6 to 16 fermions held together by gravity in two dimensions

N identical fermions move in the two-dimensional continuum at zero total momentum, with H = Σpᵢ²/2m + Σv(rᵢⱼ) over all pairs and v(r) = −1/r. Units are ħ = m = 1. They have three spin states. Bound the bottom E of the spectrum when these hold 2 + 2 + 2, 4 + 4 + 4 or 6 + 5 + 5 particles.

Bounds are rounded outwards (lower ones down, upper ones up), with each boson energy in the summary rounded up. Gaps come from the printed numbers.

Pairs. At zero total momentum H is the sum over pairs of ap² + v with a = 2/N (Hall–Post), so an even pair is above that operator's lowest even level, and an odd pair above its lowest odd one (0 if there is none). Even pairs outnumber odd ones by at most Σ(column − row) over the Young diagram whose columns are the spin populations.
Stars. H is also half the sum, over each choice of a central particle, of the others moving independently around it in ap² + v with a = 1/(N − 1) (Lévy-Leblond). They must fill its levels by Pauli's rule. Let Fₙ be the sum of the lowest n states; labels such as 1p count the levels within a partial wave. A spin state with n particles then contributes [(N − n)Fₙ + nFₙ₋₁]/2.
Upper bounds come from determinants of oscillator orbitals, the lowest being exp(−r²/2s), filled in the order x, y, xx, xy, …. With Q quanta, their internal kinetic energy is (Q + (N − 1))/2s, and their potential energy is a sum of Talmi integrals Iₖ, the means of v in the densities r²ᵏ exp(−r²/2s). As v is concave in r², any tangent α + λr² lies above it, and that solvable problem bounds E from the same side (envelope theory).

N = 2 + 2 + 2. At a = 1/3 the even and odd levels are −3 and −1/3. The diagram gives 3, so at least 6 of the 15 pairs are odd, and E ≥ 9 × (−3) + 6 × (−1/3) ≥ −29.00. At a = 1/5 the lowest states are at or above −5 (1s) and −5/9 (2s), so E ≥ 6 F₂ + 3 F₁ = 6 × (−50/9) + 3 × (−5) ≥ −48.34. The determinant has Q = 3 and ⟨H⟩ = 4/s + (33/4)I₀ + (9/2)I₁ + (9/4)I₂. At s = 0.317, I₀, I₁, … ≈ −2.226, −1.113, −0.8348, so ⟨H⟩ ≈ 12.62 − 25.25 and E ≤ −12.63. The tangent at r = 1.71 has α ≈ −0.8772 and λ ≈ 0.1000, so E ≤ 15α + 8√(12λ) ≤ −4.39.

N = 4 + 4 + 4. At a = 1/6 the even and odd levels are −6 and −2/3. The diagram gives −6, so at least 36 of the 66 pairs are odd, and E ≥ 30 × (−6) + 36 × (−2/3) ≥ −204.0. At a = 1/11 the lowest states are at or above −11 (1s) and −11/9 (2s, 1p ×2), so E ≥ 12 F₄ + 6 F₃ = 12 × (−44/3) + 6 × (−121/9) ≥ −256.7. The determinant has Q = 12 and ⟨H⟩ = 11.5/s + (1467/64)I₀ + (465/16)I₁ + (129/32)I₂ + (81/16)I₃ + (315/64)I₄. At s = 0.192, I₀, I₁, … ≈ −2.860, −1.430, −1.073, −0.8938, −0.7821, so ⟨H⟩ ≈ 59.9 − 119.8 and E ≤ −59.9. The tangent at r = 1.46 has α ≈ −1.027 and λ ≈ 0.1607, so E ≤ 66α + 23√(24λ) ≤ −22.6.

N = 6 + 5 + 5. At a = 1/8 the even and odd levels are −8 and −8/9. The diagram gives −20, so at least 70 of the 120 pairs are odd, and E ≥ 50 × (−8) + 70 × (−8/9) ≥ −462.3. At a = 1/15 the lowest states are at or above −15 (1s), −5/3 (2s, 1p ×2) and −3/5 (3s, 2p ×2), so E ≥ 5 F₆ + 14 F₅ + 5 F₄ = 5 × (−106/5) + 14 × (−103/5) + 5 × (−20) ≥ −494.4. The determinant has Q = 20 and ⟨H⟩ = 17.5/s + (2217/64)I₀ + (863/16)I₁ − (37/32)I₂ + (351/16)I₃ + (681/64)I₄. At s = 0.155, I₀, I₁, … ≈ −3.183, −1.592, −1.194, −0.9948, −0.8705, so ⟨H⟩ ≈ 112.9 − 225.8 and E ≤ −112.9. The tangent at r = 1.36 has α ≈ −1.103 and λ ≈ 0.1988, so E ≤ 120α + 35√(32λ) ≤ −44.0.

Summary. The first bound puts every pair in the even level. The gap is between the best lower bound and the upper one, relative to the size of the lower bound.
N | no Pauli rule | parity | stars | upper bound | gap
2 + 2 + 2 | −45.00 | −29.00 | −48.34 | −12.63 | 56% (parity)
4 + 4 + 4 | −396.0 | −204.0 | −256.7 | −59.9 | 71% (parity)
6 + 5 + 5 | −960.0 | −462.3 | −494.4 | −112.9 | 76% (parity)
Subtracting the energy of a Gaussian state of as many bosons proves that antisymmetry costs at least −29.00 + 35.34 = 6.34 for N = 6, −204.0 + 311.0 = 107.0 for N = 12 and −462.3 + 753.9 = 291.6 for N = 16.